²³Ne in the d5/2–s1/2–d3/2 shell model with a quadrupole force, spin 1/2

²³Ne is modelled as two protons and five neutrons outside an inert ¹⁶O core, in the finite basis of the orbits 0d5/2, 1s1/2 and 0d3/2 at ε = 0, 0.9 and 5.1 MeV. They interact only through the force −0.2 MeV·(r₁r₂/b²)² P₂(cos θ₁₂) between distinct nucleons, for oscillator orbitals of length b. Bound E, the lowest of the 572 levels with spin I = 1/2.

Bounds are rounded outwards (lower ones down, upper ones up). Gaps come from the printed numbers, and each set of other percentages is rounded to sum to 100%, counting any unlisted rest.

Diagonal elements of the interaction V, in MeV:
d5/2–d5/2, J = 0…5: −0.56, −0.37, −0.06, 0.23, 0.28, −0.20
d5/2–s1/2, J = 2, 3: 0.08, −0.40 (T = 0) and −0.08, 0.40 (T = 1)
d5/2–d3/2, J = 1…4: −0.43, 0.15, 0.22, −0.20 (T = 0) and −0.35, −0.04, 0.40, −0.08 (T = 1)
s1/2–s1/2, J = 0, 1: 0, 0
s1/2–d3/2, J = 1, 2: −0.40, −0.08 (T = 0) and 0.40, 0.08 (T = 1)
d3/2–d3/2, J = 0…3: −0.49, −0.10, 0.29, −0.10
Between J = 0 pairs in d5/2, s1/2, d3/2, V ≈ [−0.56, −0.69, −0.17; −0.69, 0, −0.57; −0.17, −0.57, −0.49].

Average over all determinants of protons (d5/2)², neutrons (d5/2)⁵. Pair counts times means of the unrounded V, isospin 0 then 1, are (35/6)·(−0.080) + (91/6)·0.112 for d5/2–d5/2. With Σε = 0, this centroid, taken without regard to spin, is 1.23.

H is the sum over 21 pairs of V + (ε₁ + ε₂)/6, whose lowest eigenvalues, with their (J, T), are at least −1.030 (0, 1), −0.909 (1, 0), −0.748 (3, 0) and −0.589 (2, 1). So E ≥ 21·(−1.030) ≥ −21.63. By Sasaki's bound one pair state holds at most (7 − 1)/2 = 3 pairs, so filling the multiplets gives E ≥ 9·(−1.030) + 9·(−0.909) + 3·(−0.748) ≥ −19.70.

Minimizing ⟨H⟩ over two-body density matrices that obey necessary conditions gives a lower bound. Coupled to good angular momentum, the matrix has 63 entries, with ⟨I²⟩ = 3/4 and ⟨T²⟩ ≥ 15/4. D, Q and G require ⟨O†O⟩ ≥ 0 for O = aa, a†a† and a†a, and T1 and T2 require ⟨O†O + OO†⟩ ≥ 0 for a†a†a† and a†a†a, in blocks labelled by the rank and isospin of O. Where a row's optimum clearly violates a block not yet imposed, one is named. The last row gives up isospin averaging, to fix exactly Z = 2 valence protons.
conditions | blocks, largest size | E ≥ | gap | violated eigenvalue | time
D | 10, 5 | −13.67 | 444% | G(1, 0): −3.6 | 30 ms
DQ | 20, 5 | −13.35 | 432% | G(1, 0): −2.5 | 50 ms
DG | 22, 8 | −4.60 | 113% | T2(5/2, 1/2): −0.17 | 80 ms
DQG | 32, 8 | −4.60 | 113% | T2(5/2, 1/2): −0.17 | 90 ms
+T1 | 45, 22 | −3.82 | 84% | T2(5/2, 1/2): −0.059 | 0.2 s
+T2 | 60, 66 | −3.32 | 66% | – | 1 s
+sharp Z | 64, 130 | −2.44 | 34% | – | 17 s
From above, diagonalization (6,457 states, 0.9 s) gives −1.51. So −2.44 ≤ E ≤ −1.51 MeV, with the lower bound from the +sharp Z row, whose own certificate isn't printed. Gaps to that upper bound are shares of 2.74 MeV, the trial state's gain below the centroid.

In the trial state, the DQG certificate's squares make up its gap of 3.09 MeV (G 63%, D 37%). Of its 12 G blocks, these matter most. Listed, from unrounded values, are the lowest eigenvalue at the DQ optimum, the MeV lost if the block is dropped, its squares' value in the trial state, and the main transitions in its leading square.
block | eigenvalue | loss | value | transitions
(3, 0) | −1.33 | 0.96 | 0.42 | 32% s1/2→d5/2, 26% d3/2→d5/2, 18% d5/2→d5/2
(1, 0) | −2.50 | 0.67 | 0.13 | 41% d3/2→d3/2, 27% d3/2→d5/2, 24% d5/2→d5/2
(1, 1) | −0.67 | 0.40 | 0.54 | 64% d3/2→d5/2, 15% s1/2→s1/2, 14% d5/2→d5/2
(2, 0) | −1.33 | 0.34 | 0.36 | 85% d3/2→d5/2, 9% d5/2→d5/2
(3, 1) | −0.15 | 0.051 | 0.44 | 62% d3/2→d5/2, 22% s1/2→d5/2, 7% d5/2→d5/2
(2, 1) | −0.15 | 0.012 | 0.06 | 49% d3/2→s1/2, 37% d3/2→d5/2, 10% s1/2→d5/2

The orbits' occupations (uncertified), and the number of pairs in the fullest J = 0 isotriplet:
optimum | d5/2 | s1/2 | d3/2 | pairs
DQ | 4.61 | 2.00 | 0.39 | 13.14
DQG | 5.79 | 1.02 | 0.18 | 1.62
+T1 | 5.61 | 1.10 | 0.29 | 1.83
+T2 | 5.92 | 0.91 | 0.17 | 1.52
diagonalization | 5.27 | 1.51 | 0.21 | 1.36

The lowest level of each of these spins, with the same H, has these two lower bounds and upper bound:
I | DQG | +T2, proton number fixed exactly | E ≤
1/2 | −4.60 | −2.44 | −1.51
3/2 | −4.52 | −2.30 | −1.26
5/2 | −4.34 | −2.03 | −1.57
7/2 | −4.06 | −1.64 | −1.01
9/2 | −3.67 | −1.13 | −0.47
11/2 | −3.18 | −0.46 | 0.18
13/2 | −2.56 | 0.39 | 0.86
These figures can't order I = 1/2, 3/2 or 7/2 against I = 5/2. Above the I = 5/2 level, I = 9/2 lies at 0.44 to 1.56, I = 11/2 lies at 1.11 to 2.21 and I = 13/2 lies at 1.96 to 2.89 MeV.